Barta's rule for the spin-1/2 XXZ model on a strip of three triangles

The bonds ⟨ij⟩ are 1–2, 1–3, 2–3, 2–4, 3–4, 3–5, 4–5. H = Σ J [SᵢˣSⱼˣ + SᵢʸSⱼʸ + Δ SᵢᶻSⱼᶻ], in the sector whose total Sᶻ is N below its maximum. Does Barta's rule, that E₀ ≥ min Hψ/ψ for positive ψ, apply to the lowest level E₀ of the sector named? Enclose that level.
  (a) N = 2; J = 8 on 1–3, 3–5 and 4 elsewhere; Δ = 1; odd under the site swap (1 5)(2 4)
  (b) N = 2; J = 4; Δ = −1/2; odd under the site swap (1 5)(2 4)

Bounds are rounded outwards (lower ones down, upper ones up). Percentages come from the rounded numbers as printed.

(a) The amplitudes (with their weights) are ψ₁ on ↓↓↑↑↑ (2), ψ₂ on ↓↑↓↑↑ (2), ψ₃ on ↓↑↑↓↑ (2), ψ₄ on ↑↓↓↑↑ (2). Configurations unrelated to these vanish in this sector. The weight w counts the configurations that share an amplitude, up to a sign. H is symmetric for the squared norm Σ wψ², and ⟨H⟩ = Σ wψ(Hψ)/Σ wψ². Now
  (Hψ)₁ = ψ₁ + 2ψ₂ + 2ψ₃ + 4ψ₄
  (Hψ)₂ = 2ψ₁ − ψ₂ + 2ψ₃ + 2ψ₄
  (Hψ)₃ = 2ψ₁ + 2ψ₂ − 3ψ₃ − 4ψ₄
  (Hψ)₄ = 4ψ₁ + 2ψ₂ − 4ψ₃ − 7ψ₄
The rule needs every off-diagonal element of H to be negative or zero. Around ψ₂ → ψ₁ → ψ₃ → ψ₂ the elements are 2, 2, 2. An odd number are positive, and changing the signs of amplitudes keeps the elements' product. So they cannot all be made negative, and the rule does not apply.

For an upper bound, ψ = (−3, −2, 5, 8) has Hψ = (35, 22, −57, −92) and ⟨H⟩ = (−210 − 88 − 570 − 1472)/(18 + 8 + 50 + 128) = −195/17 ≤ −11.4705. Yet (3, 2, 1, 1) goes to (13, 8, 3, 5), from which the rule would give the false E₀ ≥ 3.

Making every off-diagonal element negative can only lower E₀, as replacing ψ by |ψ| shows, and then the rule holds. That matrix maps (4, 3, 5, 8) to (−44, −37, −61, −98), so E₀ ≥ −37/3 ≥ −12.3334. Completing squares keeps the signs:
  ⟨ψ|H + 12|ψ⟩ = (2/5)(4ψ₁ + 2ψ₂ − 4ψ₃ + 5ψ₄)² + (2/145)(26ψ₁ + 18ψ₂ + 29ψ₃)² + (2/4321)(149ψ₁ − 82ψ₂)² + (1910/149)ψ₂² ≥ 0,
so E₀ ≥ −12.

Hence −12 ≤ E₀ ≤ −11.4705, a gap of 8.2% of the trial energy's depth below the best unsymmetrized configuration (at −5). Numerically (uncertified) E₀ ≈ −11.4721, so the lower bound has over 99% of the slack.

(b) Now
  (Hψ)₁ = −(1/2)ψ₁ + 2ψ₂ + 2ψ₃ + 2ψ₄
  (Hψ)₂ = 2ψ₁ + (1/2)ψ₂ + 2ψ₃ + 2ψ₄
  (Hψ)₃ = 2ψ₁ + 2ψ₂ + (3/2)ψ₃ − 2ψ₄
  (Hψ)₄ = 2ψ₁ + 2ψ₂ − 2ψ₃ − (1/2)ψ₄
Around ψ₂ → ψ₁ → ψ₃ → ψ₂ the elements are 2, 2, 2, so again the rule does not apply.

For an upper bound, ψ = (−5, −3, 5, 7) has Hψ = (41/2, 25/2, −45/2, −59/2) and ⟨H⟩ = (−205 − 75 − 225 − 413)/(50 + 18 + 50 + 98) = −17/4 = −4.25. Yet (3, 3, 3, 1) goes to (25/2, 31/2, 29/2, 11/2), from which the rule would give the false E₀ ≥ 25/6.

With its off-diagonal elements made negative, H maps (10, 9, 8, 10) to (−59, −103/2, −46, −59), so E₀ ≥ −59/10 = −5.9. Better,
  ⟨ψ|H + 9/2|ψ⟩ = 2(2ψ₁ + ψ₂ + ψ₃ + ψ₄)² + (2/3)(ψ₂ − 3ψ₃ + 3ψ₄)² + 4(ψ₂ + ψ₃)² + (10/3)ψ₂² ≥ 0,
so E₀ ≥ −9/2.

Hence −4.5 ≤ E₀ ≤ −4.25, a gap of 6.7% of the trial energy's depth below the best unsymmetrized configuration (at −1/2). Numerically E₀ ≈ −4.2531, so the lower bound has 99% of the slack.